Temple and Lehmann bounds for a sum of two powers in the p wave

In the continuum in three dimensions, H = −∇² + V(r) (ħ = 1, mass ½), with V(r) = r² + r^(3/2). Bound the lowest level E with ℓ = 1, using N-term polynomials in r times r² e^(−1.75r) or in r² times r² e^(−0.6r²) as reduced radial functions. Errors are relative to the kinetic energy.

Bounds are rounded outwards (lower ones down, upper ones up), and Temple's parameter ρ is rounded down. Errors and the gap come from the printed numbers.

Temple's bound, E ≥ ⟨H⟩ − σ²/(ρ − ⟨H⟩) with σ² = ⟨H²⟩ − ⟨H⟩², follows from (H − E)(H − ρ) ≥ 0. It needs a ρ above ⟨H⟩ and no higher than the rest of this sector's spectrum. Interval arithmetic shows V + 2/r² ≥ 87.3079 + 0.03803184/sinh²(0.14r) − 86.932076 sech²(0.14r). That Pöschl–Teller potential, a constant plus α²s(s − 1)/sinh²(αr) − α²b(b + 1) sech²(αr) with α = 0.14, s = 1.98 and b = 66.1, adds −α²(b − s − 2n)² to that constant for n nodes. It therefore has its second level at 87.3079 − (0.14·62.12)² ≈ 11.674, so take ρ = 11.6. For reference, node counting gives 6.74589908 < E < 6.74589909, with a kinetic energy near 3.17. The tables give the N-term Ritz upper bound, that state's variance and Temple bound, and Lehmann's lower bound. Brackets give errors from the middle of the node count's interval.

For u = r² e^(−1.75r), Hu/u = 7/r − 3.0625 + r^(3/2) + r². ⟨1/r⟩ = 7/8 = 0.875, ⟨r^(3/2)⟩ = 495√14 √π/1792 ≈ 1.83192 and ⟨r²⟩ = 120/49 ≈ 2.44898, so ⟨H⟩ ≈ 7.34340. The square is 49/r² − 42.875/r + 9.37890625 + 14√r + 14r − 6.125r^(3/2) − 6.125r² + r³ + 2r^(7/2) + r⁴, so ⟨H²⟩ ≈ 50.0208 − 37.5156 + 9.3789 + 16.3207 + 20.0000 − 11.2205 − 15.0000 + 4.8980 + 14.5806 + 11.1953 ≈ 62.6582 and σ² ≈ 8.7327. Temple subtracts 8.7327/4.2566 ≈ 2.052.
With u normalized and ru added, the matrices of 1, H and H² are S ≈ [[1, 1.42857], [1.42857, 2.44898]], H ≈ [[7.3434, 10.9251], [10.9251, 21.9856]] and G ≈ [[62.6582, 95.3462], [95.3462, 242.66]]. From the unrounded entries, Ritz's equation is λ² − 21.4495λ + 103.124 ≈ 0. Lehmann's bound, the best Temple bound in the span, is the root below ρ of det(G − ρH − λ(H − ρS)), here λ² − 34.5771λ + 155.472 ≈ 0.
N | Ritz | its σ² | its Temple bound | Lehmann
1 | 7.35 (19%) | 8.73 | 5.29 (46%) | 5.29 (46%)
2 | 7.28 (17%) | 9.67 | 5.04 (54%) | 5.31 (45%)
3 | 6.942 (6.2%) | 3.48 | 6.19 (18%) | 6.47 (8.7%)
4 | 6.781 (1.1%) | 1.29 | 6.51 (7.4%) | 6.647 (3.1%)
6 | 6.763 (0.54%) | 0.673 | 6.62 (4.0%) | 6.708 (1.2%)
8 | 6.74745 (0.049%) | 0.1284 | 6.720 (0.82%) | 6.7367 (0.29%)
At N = 8 (50 ms), the Ritz state's innermost 1% of probability carries 74% of σ², and its outermost 1% carries 9%.

For u = r² e^(−0.6r²), Hu/u = 6 + r^(3/2) − 0.44r². ⟨r^(3/2)⟩ ≈ 1.672598 and ⟨r²⟩ = 25/12 ≈ 2.083333, so ⟨H⟩ ≈ 6.755931. The square is 36 + 12r^(3/2) − 5.28r² + r³ − 0.88r^(7/2) + 0.1936r⁴, so ⟨H²⟩ ≈ 36.00000 + 20.07117 − 11.00000 + 3.43355 − 3.98636 + 1.17639 ≈ 45.69475 and σ² ≈ 0.05215. Temple subtracts 0.05215/4.844 ≈ 0.01077.
Adding r²u gives S ≈ [[1, 2.08333], [2.08333, 6.07639]], H ≈ [[6.75593, 14.3563], [14.3563, 50.8092]] and G ≈ [[45.6948, 100.365], [100.365, 457.742]]. From the unrounded entries, Ritz's equation is λ² − 18.456642λ + 79.003560 ≈ 0. Lehmann's is λ² − 19.043416λ + 82.953752 ≈ 0.
N | Ritz | its σ² | its Temple bound | Lehmann
1 | 6.755931 (0.32%) | 0.05214799 | 6.74516 (0.023%) | 6.74516 (0.023%)
2 | 6.74672 (0.026%) | 0.00840 | 6.74498 (0.029%) | 6.74516 (0.023%)
3 | 6.745988 (0.0028%) | 0.00138 | 6.74570 (0.0063%) | 6.74571 (0.0060%)
4 | 6.745917 (0.00057%) | 0.000369 | 6.745840 (0.0019%) | 6.745840 (0.0019%)
6 | 6.7459009 (0.000057%) | 0.0000580 | 6.745888 (0.00035%) | 6.745888 (0.00035%)
8 | 6.74589945 (0.000012%) | 0.0000162 | 6.7458961 (0.000094%) | 6.7458961 (0.000094%)
At N = 8 (70 ms), the Ritz state's innermost 1% of probability carries 43% of σ², and its outermost 1% carries 16%.

With ρ = 11.6, the tables give at best 6.7458961 ≤ E ≤ 6.74589945, a gap of 0.00011%.